Certified bond orders and spin densities of the anion of borazine in the Hubbard model

The neutral parent is H₆B₃N₃, with the SMILES B1NBNBN1. Its six heavy atoms, numbered in that order, have one π orbital each, and the six bonds are 1–2–3–4–5–6 and 1–6. The Hamiltonian is H = −t Σ hᵢⱼ + Σ εᵢnᵢ + U Σ nᵢ↑nᵢ↓, where hᵢⱼ = Σσ (c†ᵢσ cⱼσ + h.c.) hops along a bond. Here t = 1 and U = 1.5, so energies are in units of t. The site energy εᵢ is 1.75 on borons 1, 3 and 5, −2.25 on nitrogens 2, 4 and 6.

Consider the lowest state of this finite lattice model with seven π electrons and total spin S = Sᶻ = 1/2, or the equal mixture if there are several. We bound its expectation values of six local operators X, such as h₁₂, Sᶻ₁, n₁↑n₁↓ and S₁·S₂. A bond's order is ⟨hᵢⱼ⟩/2.

Bounds are rounded outwards (lower ones down, upper ones up). Ratios and percentages come from the printed numbers.

The Hückel levels are −3.078, −2.486 (twice), 1.986 (twice) and 2.578, so seven free electrons leave an open shell, with one in the two orbitals at 1.986. A Lanczos vector of spin 1/2 over 300 determinants shows that the lowest doublet has ⟨H⟩ ≤ −10.2445, against −10.2112 for the best determinant found, a correlation energy of 0.0333. So that doublet's ⟨X⟩ lies between the least and greatest values over all moments that obey its ceiling on ⟨H⟩, make ⟨A†B⟩ a positive semidefinite matrix, and have ⟨A†Z⟩ = 0 for Z = Σnᵢ − 7 and the total Sᶻ − 1/2 and S⁺. They are also invariant under the six permutations of the atoms that preserve H. A and B run over 1, cᵢσ, nᵢ, nᵢ↑nᵢ↓, cᵢ↑cᵢ↓ and the spins Sᵢ and the families below, together with adjoints, spin-rotated images and i ↔ j.

level | added | moments | ⟨H⟩ ≥ | room under the ceiling | room/correlation energy | seconds for all X
1 | nᵢ↓cᵢ↑ on the 6 atoms | 72 | −10.2769 | 0.0324 | 97% | 0.9
2 | Sᶻᵢcⱼ↑ + S⁻ᵢcⱼ↓ on the 6 bonds; Sᶻᵢcₖ↑ + S⁻ᵢcₖ↓ on the 6 pairs i, k two bonds apart | 226 | −10.2544 | 0.0099 | 30% | 3.2
3 | nᵢcⱼ↑ on the 6 bonds; c†ⱼ↓cᵢ↑cᵢ↓ on the 6 bonds; c†c and cc on all 15 pairs (the D, Q and G conditions) | 538 | −10.2459 | 0.0014 | 4.2% | 16
4 | stationarity conditions, ⟨[H, A†B]⟩ = 0, true of any eigenstate, for A and B of the form cᵢ↑ or nᵢ↓cᵢ↑ | 538 | −10.2457 | 0.0012 | 3.6% | 12

Each end of each interval on ⟨X⟩ has its own verified certificate.

X | level 1 | level 2 | level 3 | level 4 | symmetry-averaged trial state
h₁₂ | [0.749, 0.870] | [0.772, 0.839] | [0.7916, 0.8159] | [0.8031, 0.8040] | 0.8034
Sᶻ₁ | [0.134, 0.181] | [0.146, 0.172] | [0.1565, 0.1629] | [0.1598, 0.1603] | 0.1601
Sᶻ₂ | [−0.015, 0.032] | [−0.005, 0.020] | [0.0037, 0.0102] | [0.0064, 0.0068] | 0.0066
n₁↑n₁↓ | [0.018, 0.049] | [0.026, 0.044] | [0.0324, 0.0389] | [0.0353, 0.0361] | 0.0357
n₂↑n₂↓ | [0.735, 0.819] | [0.764, 0.809] | [0.7820, 0.7976] | [0.7896, 0.7910] | 0.7905
S₁·S₂ | [−0.18, 0.11] | [−0.081, −0.060] | [−0.0725, −0.0664] | [−0.0703, −0.0684] | −0.0693

A worse trial state raises the ceiling. At level 3 the interval for h₁₂ then grows like this:

ceiling raised by | room | interval | width/√room
0 | 0.0014 | [0.7916, 0.8159] | 0.65
0.001 | 0.0024 | [0.7876, 0.8198] | 0.66
0.004 | 0.0054 | [0.7791, 0.8279] | 0.66
0.02 | 0.0214 | [0.7534, 0.8511] | 0.67

From the first row to the third, the width goes as the room to the power 0.52, near the ½ expected if the least energy at fixed ⟨X⟩ is quadratic in ⟨X⟩.